Anisotropic Rabi model: fourth level of a sector

A doublet (σz = ±1, σ₊ = σ₋† = |↑⟩⟨↓|) couples to an untruncated oscillator a. In units of a's quantum,
H = a†a + 1.5σz + 0.8(aσ₊ + a†σ₋) + 1.5(a†σ₊ + aσ₋).
Enclose the fourth-lowest eigenvalue E among the states that H connects to |0,↓⟩ (no quanta).

Bounds are rounded outwards (lower ones down, upper ones up). Gaps come from the printed numbers.

aσ₊ annihilates |0,↓⟩, and a†σ₊ and a†σ₋ alternately generate |0,↓⟩, |1,↑⟩, |2,↓⟩, |3,↑⟩, |4,↓⟩, …. In this chain d(n) = ⟨n|H|n⟩ and β(n) = ⟨n−1|H|n⟩², counting sites from 0.
|2j,↓⟩: d(2j) = 2j − 1.5, β(2j) = 0.64(2j).
|2j+1,↑⟩: d(2j+1) = (2j+1) + 1.5 = 2j + 2.5, β(2j+1) = 2.25(2j+1).
Thus d = −1.5, 2.5, 0.5, 4.5, 2.5, 6.5, 4.5, 8.5, … and β = 0, 2.25, 1.28, 6.75, 2.56, 11.25, 3.84, 15.75, ….

For any weight q > 0, a link can lower the energy by at most qψ(n)² + (β/q)ψ(n−1)², by a completed square. So H ≥ diag R, with R(n) = d(n) − q(n) − β(n+1)/q(n+1) and q(0) = 0. For the tail, q(2j) = 0.32(2j) and q(2j+1) = 0.75(2j+1) give
R(2j) = 2j − 1.5 − 0.32(2j) − 3 = 1.36j − 4.5,
R(2j+1) = 2j + 2.5 − 0.75(2j+1) − 2 = 0.5j − 0.25.
Beyond site 14, R(n) ≥ R(15) = 3.25 ≥ x = 1.503, so there the pivots of H − x, eliminated inwards by p(n) = d(n) − x − β(n+1)/p(n+1), are at least q(n). From q(15) = 11.25, rounding down:
p(14): 10.997 − 33.75/11.25 → 7.997
p(13): 12.997 − 8.96/7.997 → 11.876
p(12): 8.997 − 29.25/11.876 → 6.534
p(11): 10.997 − 7.68/6.534 → 9.821
p(10): 6.997 − 24.75/9.821 → 4.476
p(9): 8.997 − 6.4/4.476 → 7.567
p(8): 4.997 − 20.25/7.567 → 2.32
p(7): 6.997 − 5.12/2.32 → 4.79
p(6): 2.997 − 15.75/4.79 → −0.292
p(5): 4.997 + 3.84/0.292 → 18.147
p(4): 0.997 − 11.25/18.147 → 0.377
p(3): 2.997 − 2.56/0.377 → −3.794
p(2): −1.003 + 6.75/3.794 → 0.776
p(1): 0.997 − 1.28/0.776 → −0.653
p(0): −3.003 + 2.25/0.653 → 0.442
With three negative pivots, Sylvester's law of inertia allows at most three levels below x, so E ≥ 1.503.

Cutting the chain after site 14 can only raise each level (Ritz). At x = 1.505, rounding up:
p(14): 10.995 → 10.995
p(13): 12.995 − 8.96/10.995 → 12.181
p(12): 8.995 − 29.25/12.181 → 6.594
p(11): 10.995 − 7.68/6.594 → 9.831
p(10): 6.995 − 24.75/9.831 → 4.478
p(9): 8.995 − 6.4/4.478 → 7.566
p(8): 4.995 − 20.25/7.566 → 2.319
p(7): 6.995 − 5.12/2.319 → 4.788
p(6): 2.995 − 15.75/4.788 → −0.294
p(5): 4.995 + 3.84/0.294 → 18.057
p(4): 0.995 − 11.25/18.057 → 0.372
p(3): 2.995 − 2.56/0.372 → −3.886
p(2): −1.005 + 6.75/3.886 → 0.733
p(1): 0.995 − 1.28/0.733 → −0.751
p(0): −3.005 + 2.25/0.751 → −0.008
Four are negative, so E < 1.505.

Likewise, with more digits and enough sites to converge, for levels 1 to 5:
level | uncoupled | lower | upper
1 | −1.5 | −2.1054 | −2.1053
2 | 0.5 | −1.1663 | −1.1662
3 | 2.5 | 0.1048 | 0.1049
4 | 2.5 | 1.5044 | 1.5045
5 | 4.5 | 2.9604 | 2.9605
Levels 1 and 2 stay at least 0.939 apart.

Levels 3 to 5 have the mean spacing D ≈ 1.43. Each row is a separate certificate, whose pivots keep more digits than the worked ones.
last site kept | lower (pivots) | upper (chain cut there) | gap/D | time
3 | −1.78 (tail) | 5.87 | 5.3 | 3 ms
5 | −0.42 (tail) | 3.19 | 2.5 | 4 ms
8 | 1.43 | 1.80 | 0.26 | 4 ms
11 | 1.499 | 1.510 | 0.0077 | 4 ms
14 | 1.504461 | 1.504522 | 4.3e-5 | 5 ms
18 | 1.504477485 | 1.504477496 | 7.7e-9 | 4 ms
(tail): set by the least R further out.

The uncertified eigenvector's largest weights are 29% on |6,↓⟩, 20% on |7,↑⟩ and 19% on |8,↓⟩, with ⟨a†a⟩ ≈ 6.33 and ⟨σz⟩ ≈ −0.412.